Weighted clusters for a compass–Heisenberg-type model on a four-coordinated trigonal net, K = (−1, −1), J = 0.3

Spins 1/2 with Pauli matrices σ = (X, Y, Z) sit on an infinite four-coordinated trigonal net. Its 3D cell has six sites (A1 to A6), and A4(0,0,1) is A4 shifted by (0,0,1) cells. Each cell's twelve bonds form two symmetry classes:
class 1, K₁ = −1: x-bonds A1–A4(0,0,1), A2–A5(0,0,1), A3–A6(−1,0,0); y-bonds A1–A4, A2–A5, A3–A6(−1,0,−1) (making chains)
class 2, K₂ = −1: z-bonds A1–A2, A1–A3, A2–A3(0,0,3), A4–A5(0,1,−2), A4–A6(0,1,1), A5–A6 (making chains)
H = Σ K σᵞᵢσᵞⱼ + J Σ σᵢ·σⱼ counts each bond once, with J = 0.3. Here γ is the bond's own axis. Bound the ground-state energy per site, e.

Bounds are rounded outwards (lower ones down, upper ones up), and a tiny safety margin can shift even round values. Gaps and percentages come from the printed numbers.

Let k₁, k₂ be the means of ⟨σᵞσᵞ⟩ over each class and c₁, c₂ those of ⟨σ·σ⟩ over each class. Then e = −k₁ − k₂ + 0.3 c₁ + 0.3 c₂. A symmetry that permutes the bonds' axes permutes X, Y and Z with them, by a rotation that includes time reversal if the permutation is odd. One bond is diagonal in Bell states, with levels 0.1, 1.3, −0.7, −0.7. Term by term, e ≥ −2 × 0.7 = −1.4000.

Any state bounds e from above. These repeat a unit along the given cell vectors, perhaps with commuting or disjoint gates on top, so that interval arithmetic can evaluate them on the infinite lattice.
optimized unit | repeated by | e ≤
six unentangled spins | (1,0,0) (0,1,0) (0,0,1) | −1 + 10⁻⁶
six spins with 12 commuting gates exp(−iθSᶻSᶻ), one a bond, in local axes | (1,0,0) (0,1,0) (0,0,1) | −1.0233
one 16-site and one 2-site cluster | (1,0,−1) (0,1,−1) (0,0,3) | −1.0171
one 12-site cluster joined by three 4-site gates | (1,0,0) (0,1,0) (0,0,2) | −1.0217

For Anderson's cluster bound, spread one cell's total couplings, −6 for k₁, −6 for k₂, 1.8 for c₁ and 1.8 for c₂, over the matching terms in a cluster, to make an operator W. Averaged over its symmetry copies, ⟨W⟩ = 6e in the ground state, so e ≥ λ/6 for its lowest eigenvalue λ. The weights can be tuned, and other terms added with weights that cancel over equivalent places, since neither changes that average. These are five of 35 clusters tried with tuned weights, each the best trade-off of bound and simplicity in its size range, except IV, picked as a weaker contrast:
I, a class-2 bond with four of its six neighbours: A1, A2, A5, A4(0,0,1), A4, A5(0,0,1)
II, a class-2 bond with four of its six neighbours and two further sites: A1, A2, A5, A4(0,0,1), A4, A5(0,0,1), A1(0,0,1), A2(0,0,−1)
III, a class-2 bond with its six neighbours and two further sites: A1, A2, A5, A4(0,0,1), A3, A3(0,0,3), A4, A5(0,0,1), A1(0,0,−1), A2(0,0,1)
IV, a 9-site ring with two of its 18 neighbours: A1, A2, A5, A2(0,0,−1), A5(0,0,−1), A2(0,0,−2), A3(0,0,1), A6(−1,0,0), A3, A3(0,0,2), A6(−1,0,1)
V, a class-2 bond with its six neighbours and four further sites: A1, A2, A5, A4(0,0,1), A3, A3(0,0,3), A4, A5(0,0,1), A1(0,0,1), A2(0,0,−1), A1(0,0,−1), A2(0,0,1)

The table has certified lower bounds on e, with the number of free weights in brackets. The gap is from a row's best bound to the best trial state's energy, relative to that energy's magnitude, 1.0233.
cluster | sites | bonds by class | equal weights | tuned weights | added pair terms | added four-site terms | gap | seconds
I | 6 | 4+1 | −1.0337 | −1.0337 (2) | −1.0317 (6) | none free | 0.82% | 0.2
II | 8 | 6+1 | −1.0923 | −1.0318 (4) | −1.0290 (17) | not run | 0.56% | 0.5
III | 10 | 6+3 | −1.0933 | −1.0303 (6) | −1.0263 (30) | not run | 0.29% | 3
IV | 11 | 8+4 | −1.0480 | −1.0357 (8) | −1.0286 (51) | not run | 0.52% | 25
V | 12 | 8+5 | −1.0517 | −1.0288 (10) | −1.0253 (57) | not run | 0.20% | 24
On V, tuned weights close 81% of the gap from −1.0517 and added pair terms 12%. The 10 sites of III beat the 11 of IV by 0.0023.

Number the sites of I from 1 to 6. Each row's terms share its weight evenly.
for | terms | weight
k₁ | 1–4, 2–3 | −3
k₁ | 1–5, 2–6 | −3
k₂ | 1–2 | −6
c₁ | 1–4, 2–3 | 0.9
c₁ | 1–5, 2–6 | 0.9
c₂ | 1–2 | 1.8
Interval Cholesky factorization proves W ≥ −6.2018, so e ≥ −1.0337.

That optimum still tells apart operators that the lattice makes equivalent. Added terms equalize the set below, the best of up to four tried, using one of the four further free weights.
added terms | mean beforehand | weight
X₃X₅, Y₄Y₆ | 0.112 | 0.1
X₄X₆, Y₃Y₅ | −0.165 | −0.1
The six earlier weights are now −3, −3, −6, 0.9, 0.9, 1.8. With this rounding, W ≥ −6.1906, so e ≥ −1.0318, a gain of 0.0019. The table's −1.0317 comes from a separate certificate, with all six free weights tuned to seven decimals.

The best lower bound is the table's entry for V with added pair terms, whose certificate isn't printed. So −1.0253 ≤ e ≤ −1.0233. Diagonalizing 12 sites with periods (1,0,0) (0,1,0) (0,0,2) gives an uncertified −1.0248.

Retuning cluster III, without added terms, at other values of J gives these bounds, beside its uncertified means:
J | e ≥ | k₁ | k₂ | c₁ | c₂
−0.3 | −1.7092 | 0.24 | 0.91 | 0.94 | 0.95
−0.1 | −1.3389 | 0.30 | 0.86 | 0.91 | 0.90
0.1 | −1.1074 | 0.29 | 0.87 | −0.33 | 0.83
0.5 | −1.0001 | 0.36 | 0.29 | −0.29 | −0.42
0.7 | −1.2963 | 0.21 | −0.25 | −0.47 | −1.44
1.1 | −2.3449 | −0.46 | −0.36 | −1.41 | −1.46
Used as a trial state at another J, the original ground state has energy e + (c₁ + c₂)(J − 0.3), which can't be below that row's bound. Since e ≤ −1.0233, J = 0.5 gives c₁ + c₂ ≥ (−1.0001 + 1.0233)/0.2 ≥ 0.116 and J = 0.1 gives c₁ + c₂ ≤ (−1.1074 + 1.0233)/(−0.2) ≤ 0.421.